An image state above a dielectric film in a pressing field

A film of thickness d = 2 and permittivity 2 lies on a substrate of permittivity 6, so v = (1/12)/z + (1/9)Σ (−1/6)ⁿ⁻¹/(z + 2n) over n ≥ 1. In atomic units H = −½ d²/dz² + V on the continuum z > 0, with a hard wall at 0 and V = −v + 0.0002z. Enclose E, the lowest level.

Bounds are rounded outwards (lower ones down, upper ones up), and coefficients so as to raise the parabola. Gaps and percentages come from the printed numbers.

Near 0, v ≈ (1/12)/z + 0.05138, and far out v ≈ (5/28)/z − (8/49)/z². Since V ≥ −(5/28)/z, the Coulomb level with no nodes, n = 1, gives E ≥ −(5/28)²/(2·1²) = −25/1568. V is concave in z², so it lies below the parabola −0.01916 + 0.00005341z² that touches at z = 12. Its frequency is ω = √0.00010682, so E ≤ −0.01916 + 1.5ω ≤ −0.00365.

The positive function ψ = z (z + 6.3)^(0.5544) exp(−0.186z) has
  Hψ/ψ = V − 0.017298 + 0.098/z + 0.1911184/(z + 6.3) + 0.12352032/(z + 6.3)².
Interval arithmetic shows that this exceeds −0.0099 everywhere, so by Barta's theorem E does too.
Some values, each from the unrounded v:
z | z·v | V | parabola | Hψ/ψ
0.3 | 0.0967 | −0.322 | −0.0192 | 0.0190
1 | 0.117 | −0.117 | −0.0191 | −0.00766
2 | 0.133 | −0.0663 | −0.0189 | −0.00978
5 | 0.154 | −0.0297 | −0.0178 | −0.00955
7 | 0.159 | −0.0214 | −0.0165 | −0.00960
10 | 0.164 | −0.0144 | −0.0138 | −0.00975
20 | 0.171 | −0.00455 | 0.00220 | −0.00950
50 | 0.175 | 0.00649 | 0.114 | −0.00541

Temple's E ≥ ⟨H⟩ − variance/(ρ − ⟨H⟩) needs a floor ρ under all but one level. Counting nodes in a staircase below V gives ρ = 0.0025. The trial φ = z (1 + (19/150)z)exp(−0.21z) has Hφ = z (3707/180000 − 0.002793z)exp(−0.21z) + (V + (1/12)/z)φ, so ⟨H⟩ ≈ 0.011118 − 0.022653 + 0.001916 = −0.009619, the first term being kinetic, with variance 1.08e-6. Subtracting 1.08e-6/0.0121 gives E ≥ −0.00971.

Lehmann's and Ritz's bounds from z (1 + (α − 1/12)z)exp(−αz), with a geometric sequence of α chosen afresh in each row. The moments (uncertified) are Ritz's, and the variance is that of the mixture with the highest Temple bound. Gaps are relative to the last ⟨v⟩.
functions | first α | ratio | ⟨z⟩ | ⟨v⟩ | variance | lower | upper | gap/⟨v⟩ | seconds, given the α
1 | 0.21 | – | 9.58 | 0.0227 | 1.1e-6 | −0.009708 | −0.009618 | 0.0040 | 0.02
2 | 0.2 | 2 | 9.75 | 0.0225 | 8.6e-8 | −0.0096335 | −0.0096265 | 3.1e-4 | 0.01
3 | 0.2 | 2 | 9.76 | 0.0225 | 1.2e-8 | −0.00962755 | −0.00962668 | 3.8e-5 | 0.02
5 | 0.05 | 2 | 9.71 | 0.0226 | 6.7e-9 | −0.009627541 | −0.009627474 | 3.0e-6 | 0.02
8 | 0.2 | 1.2 | 9.71 | 0.0226 | 7.5e-11 | −0.0096274972 | −0.0096274938 | 1.5e-7 | 0.04

So −0.0096274972 ≤ E ≤ −0.0096274938. Half of the variance comes from z < 1.5 with one function, and from z < 23 with 8. Relative to ⟨v⟩, the earlier lower bounds fall short of the best upper one by 28% (Coulomb) and 1.2% (Barta).

Varying the pressing field:
the pressing field | parabola | lower | upper
0.00007 | −0.0053 | −0.010925 | −0.010924
0.00014 | −0.00438 | −0.010217 | −0.010216
0.0002 | −0.00365 | −0.009628 | −0.009627
0.00028 | −0.0027 | −0.008863 | −0.008862
0.00056 | 0.00041 | −0.006326 | −0.006325